A sum of squares for a Heisenberg magnet on an infinite chain of corner-sharing squares

Site i has spin sᵢ and spin vector Sᵢ (ħ = 1). H is the sum of h over all shifts of the site numbers by multiples of 3. Enclose the ground-state energy per cell, e₀, for
  (a) h = 4S₁·S₂ + 4S₁·S₃ + 4S₂·S₄ + 5S₃·S₄, with all spins 1/2
  (b) h = S₁·S₂ + S₁·S₃ + 4S₂·S₄ + 4S₃·S₄, with all spins 1/2

Bounds are rounded outwards (lower ones down, upper ones up). Percentages come from the rounded numbers as printed.

(a) The aim is to write the energy as a constant plus squares A†A, whose means cannot be negative. Write [i j] for 4Sᵢ·Sⱼ. For spins ½, [i j]² = 3 − 2[i j] and [i j][j k] + [j k][i j] = 2[i k]. H is unchanged by shifts. Average the ground state over them, and write ≃ between operators that then have equal means. Let K = 4h = 4[1 2] + 4[1 3] + 4[2 4] + 5[3 4], and take
  A₁ = 19 + 3[2 4] + 4[3 4] + 3[4 5] + 3[4 6]
    A₁² = 490 + 96[2 4] + 120[3 4] + 96[4 5] + 96[4 6] + 24[2 3] + 18[2 5] + 18[2 6] + 24[3 5] + 24[3 6] + 18[5 6] ≃ 490 + 96[2 4] + 120[3 4] + 96[1 2] + 96[1 3] + 42[2 3] + 18[2 5] + 18[2 6] + 24[3 5] + 24[3 6]
Let W = A₁², and compare it with the energy term by term:
operator | coefficient in W | in 24K
[1 2] | 96 | 96
[1 3] | 96 | 96
[2 4] | 96 | 96
[3 4] | 120 | 120
[2 3] | 42 | 0
[2 5] | 18 | 0
[2 6] | 18 | 0
[3 5] | 24 | 0
[3 6] | 24 | 0
1 | 490 | 0
So 24K ≃ W − 490 − 42[2 3] − 18[2 5] − 18[2 6] − 24[3 5] − 24[3 6]. As ⟨W⟩ ≥ 0 and each bracket is −3 or 1, 4e₀ ≥ (−490 − 42 − 18 − 18 − 24 − 24)/24 = −77/3 ≥ −25.6667.

For an upper bound, take the state, repeated every six sites, with
  S₂ + S₃ + S₅ + S₆ (spin 2) and S₄ + S₇ (spin 1) coupled to spin 1 up, with scalar product −3 and ⟨S₂ᶻ⟩ = ⟨S₃ᶻ⟩ = ⟨S₅ᶻ⟩ = ⟨S₆ᶻ⟩ = 3/8, ⟨S₄ᶻ⟩ = ⟨S₇ᶻ⟩ = −1/4
In a group of sites at its largest spin p, Sᵢ acts as sᵢ/p times the group's spin, and an inner bond gives sᵢsⱼ. The moments follow from a rule: if spins p and q are coupled to total spin S with Sᶻ = S, the first has the mean z component [S(S+1) + p(p+1) − q(q+1)]/(2S + 2). A bond between separate factors of the state gives ⟨Sᵢᶻ⟩⟨Sⱼᶻ⟩. Two cells give e₀ ≤ [4·(−1/4)·(3/8) + 4·(−1/4)·(3/8) + 4·(−3/8) + 5·(−3/8) + 4·(−3/8) + 4·(−3/8) + 4·(−3/8) + 5·(−3/8)]/2 = −21/4 = −5.25.

Hence −6.4167 ≤ e₀ ≤ −5.25, a gap of 22% of the trial energy's depth below the spectrum's mean (at 0). A ring of 12 sites gives −6.214 (uncertified).

(b) Average as before. Let K = 4h = [1 2] + [1 3] + 4[2 4] + 4[3 4], and take
  A₁ = [2 6] + [3 6] + [4 6] − [5 6]
    A₁² = 12 − 2[2 6] + 2[2 3] + 2[2 4] − 2[2 5] − 2[3 6] + 2[3 4] − 2[3 5] − 2[4 6] − 2[4 5] − 2[5 6] ≃ 12 − 2[2 6] + 2[2 4] − 2[2 5] − 2[3 6] + 2[3 4] − 2[3 5] − 2[1 3] − 2[1 2]
  A₂ = 12 + 3[2 4] + 3[3 4] + [4 5] + [4 6]
    A₂² = 204 + 54[2 4] + 54[3 4] + 22[4 5] + 22[4 6] + 18[2 3] + 6[2 5] + 6[2 6] + 6[3 5] + 6[3 6] + 2[5 6] ≃ 204 + 54[2 4] + 54[3 4] + 22[1 2] + 22[1 3] + 20[2 3] + 6[2 5] + 6[2 6] + 6[3 5] + 6[3 6]
Let W = 3A₁² + A₂²:
operator | in W | in 15K
[1 2] | 3·(−2) + 22 = 16 | 15
[1 3] | 3·(−2) + 22 = 16 | 15
[2 4] | 3·2 + 54 = 60 | 60
[3 4] | 3·2 + 54 = 60 | 60
[2 6] | 3·(−2) + 6 = 0 | 0
[2 5] | 3·(−2) + 6 = 0 | 0
[3 6] | 3·(−2) + 6 = 0 | 0
[3 5] | 3·(−2) + 6 = 0 | 0
[2 3] | 20 | 0
1 | 3·12 + 204 = 240 | 0
So 15K ≃ W − 240 − [1 2] − [1 3] − 20[2 3]. Thus 4e₀ ≥ (−240 − 1 − 1 − 20)/15 = −262/15 ≥ −17.4667.

For an upper bound, take the state, repeated every three sites, with
  S₂ + S₃ (spin 1) and S₄ coupled to spin 1/2 up, with scalar product −1 and ⟨S₂ᶻ⟩ = ⟨S₃ᶻ⟩ = 1/3, ⟨S₄ᶻ⟩ = −1/6
This gives ⟨h⟩ = (−1/6)·(1/3) + (−1/6)·(1/3) + 4·(−1/2) + 4·(−1/2) = −37/9 ≤ −4.1111.

Hence −4.3667 ≤ e₀ ≤ −4.1111, a gap of 6.2% of the trial energy's depth below the spectrum's mean (at 0). A ring of 12 sites gives −4.203.